Testing second-order perturbation theory for a quartic double well

A particle on the line has H = −d²/dx² + V with V = x⁴/2 + 2x³ + x² (ħ²/2m = 1). E₀ is its lowest energy. Let C be the energy through second order in P = x⁴/2 + 2x³. First order is too high and the second-order term is negative, which suggests E₀ ≥ C. Prove or refute this.

Bounds are rounded outwards (lower ones down, upper ones up), and in the proof C is rounded towards E₀. Gaps and percentages come from the rounded numbers as printed.

Without P the state is φ = e^(−x²/2), at energy 1. Averaging over the normalized φ², x is Gaussian with mean 0 and variance 1/2, so ⟨x⟩ = 0, ⟨x²⟩ = 1/2, ⟨x³⟩ = 0, ⟨x⁴⟩ = 3/4, ⟨x⁵⟩ = 0, ⟨x⁶⟩ = 15/8, ⟨x⁷⟩ = 0 and ⟨x⁸⟩ = 105/16. Then the first order is ⟨x⁴/2 + 2x³⟩ = 3/8. The correction gφ solves −g″ + 2xg′ = −x⁴/2 − 2x³ + 3/8, and matching powers gives g = −x⁴/16 − x³/3 − 3x²/16 − x. The second order is
  ⟨g(P − 3/8)⟩ = ⟨−x⁸/32 − 7x⁷/24 − 73x⁶/96 − 7x⁵/8 − 253x⁴/128 + x³/8 + 9x²/128 + 3x/8⟩ = −105/512 − 365/256 − 759/512 + 9/256 = −197/64
so C = 1 + 3/8 − 197/64 = −109/64 > −1.704.

Take ψ = φ = e^(−5(x + 5/2)²/4), so that ψ′/φ = −5x/2 − 25/4. Averaging over the normalized φ², x is Gaussian with mean −5/2 and variance 1/5, so ⟨x⟩ = −5/2, ⟨x²⟩ = 129/20, ⟨x³⟩ = −137/8 and ⟨x⁴⟩ = 18673/400. Then
  kinetic = ⟨25x²/4 + 125x/4 + 625/16⟩ = 645/16 − 625/8 + 625/16 = 5/4
  potential = ⟨x⁴/2 + 2x³ + x²⟩ = 18673/800 − 137/4 + 129/20 = −3567/800
and E₀ ≤ 5/4 − 3567/800 = −2567/800 < −3.208. That is less than C, so the claim is false.

A valid lower bound. For real W(x), integrating ‖ψ′ + Wψ‖² by parts gives H = A†A + U, with A = d/dx + W and U = V + W′ − W². As A†A ≥ 0, E₀ ≥ inf U, and a number lies under U if the difference can be written with no negative term. With W = bx² + a, U = (1/2 − b²)x⁴ + 2x³ + (1 − 2ab)x² + 2bx − a², and inf U is largest near a = 1.97 and b = −0.328. For W = 23/12 − x²/3,
  W′ = −2x/3 and W² = x⁴/9 − 23x²/18 + 529/144
  U = 7x⁴/18 + 2x³ + 41x²/18 − 2x/3 − 529/144
  U + 4 = 7x⁴/18 + 2x³ + 41x²/18 − 2x/3 + 47/144 = (7/18)(x² + 18x/7 − 2/5)² + (11/630)(x + 42/11)² + 127/13200 ≥ 0
so E₀ ≥ −4.

So −4.000 ≤ E₀ ≤ −3.208, a gap of 35% of the zero-point energy (2.25). Numerically (uncertified) E₀ ≈ −3.2931. On the same scale the lower bound misses it by 31%, and the upper by 3.8%. C ≈ −1.7031 lies above the numerical E₀ by 71% of that scale.